One electron on the bare nuclei of CH₇NSi (SMILES C[SiH2]N)

The 10 nuclei of CH₇NSi are fixed by this idealized Z-matrix, in bohr and degrees:
C1
Si2 C1 3.45
N3 Si2 3.2 C1 112
H4 C1 2.05 Si2 111 N3 60
H5 C1 2.05 Si2 111 N3 −60
H6 C1 2.05 Si2 111 N3 180
H7 Si2 2.8 C1 112 H4 180
H8 Si2 2.8 C1 111 H4 −60
H9 N3 1.9 Si2 109 C1 175
H10 N3 1.9 Si2 110 C1 −70
One nonrelativistic electron in ℝ³ has H = −½Δ − Σ Zᵢ/rᵢ in atomic units. We enclose the deepest levels of this ion, CH₇NSi³³⁺.

Bounds are rounded outwards (lower ones down, upper ones up). Percentages come from the printed numbers.

Near a nucleus Z, the other 9 attract by Φ + U₁ + U₂ + …, where the multipole Uₗ has the angular mean square (Mₗrˡ)²/(2l+1), so M₁ is the field. Its 1s level should be near e = −Z²/2 − Φ. Distances are shown rounded, but all sums use them unrounded.
Si2: Φ = 6/3.45 + 7/3.2 + 3×1/4.60 + 2×1/2.8 + 1/4.22 + 1/4.24 ≈ 5.765, so e ≈ −103.765. The fields, 0.68 from N3, 0.50 from C1, 0.13 from H7, 0.13 from H8 and 5 more, combine to M₁ = 0.646; M₂ = 0.197 and M₃ = 0.116.

Cutting space into disjoint balls and their exterior, with Neumann conditions, lowers every level. For a nucleus alone in a ball of radius d, the slopes of hydrogen's regular s and p solutions at Zd give floors, in units of Z²: Si (d = 1) has its first two levels above −0.501×196 and −0.127×196; N (d = 0.7) has no level under −0.508×49; C (d = 0.8) has no level under −0.509×36; H (d = 0.6) has no level under −2.557. In N3's ball the others attract by at most Σ Z/(distance − 0.7) ≈ 6/4.81 + 14/2.5 + 2×1/5.28 + 1/6.57 + 1/4.12 + 1/4.14 + 2×1/1.2, which rounds up to 9.6. The exterior's potential is harmonic, so it is lowest on some ball's surface. For each ball, here are that attraction, the floors under its first two levels, and the floor under the potential on its surface.
ball | others | first | second | surface
C1 | 10.0 | −28.4 | – | −17.5
Si2 | 8.2 | −106.4 | −33.1 | −22.2
N3 | 9.6 | −34.5 | – | −19.6
H10 (the worst H) | 11.7 | −14.3 | – | −13.4
So at most one level lies under ρ = −34.5, set by N3's first level, and the ground energy is at least −106.4, against −578 for the united atom. The balls tried give no ρ a full hartree above the 1s levels of C and N, so those aren't enclosed.

With that count, Temple's lower bound lies about σ²/(−34.5 − e) under the energy of a trial function with variance σ². A plain 1s has σ² ≈ M₁²/Z² + 9M₂²/2Z⁴ + 45M₃²/Z⁶. The factor 1 + Σ Uₗ(1/(lZ²) + r/((l+1)Z)), over l ≤ L, cancels those multipoles and gains about 9M₁²/4Z⁴ + 15M₂²/2Z⁶ + 525M₃²/8Z⁸.
Si2: σ² ≈ 0.646²/196 + 0.197²/8537 + 0.116²/167323 ≈ 0.0021, and with every remainder bounded it is at most 0.0022, costing 0.0022/69.3 = 3.2×10⁻⁵. Polarizing gains 2.4×10⁻⁵ + 3.9×10⁻⁸ + 6.0×10⁻¹⁰, and leaves σ² ≤ 4.7×10⁻⁶, 8.7×10⁻⁸, 4.8×10⁻⁹ for L = 1, 2, 3.

Temple's and Ritz's bounds take 0.1 s of interval arithmetic. The table has the level's enclosure without polarization, its widths before rounding as L grows, and the best enclosure.
level | near | L=0 | widths at L=1, 2, 3 | best | width/Φ
1 | Si2 | [−103.765511, −103.765479] | 7×10⁻⁸, 1×10⁻⁹, 7×10⁻¹¹ | [−103.765504166, −103.765504165] | 2×10⁻⁸%

To more digits Si2's e is in [−103.7654797, −103.7654796], so level 1 lies between 2.44×10⁻⁵ and 2.46×10⁻⁵ below it. The balls' −106.4 was 2.5% too low.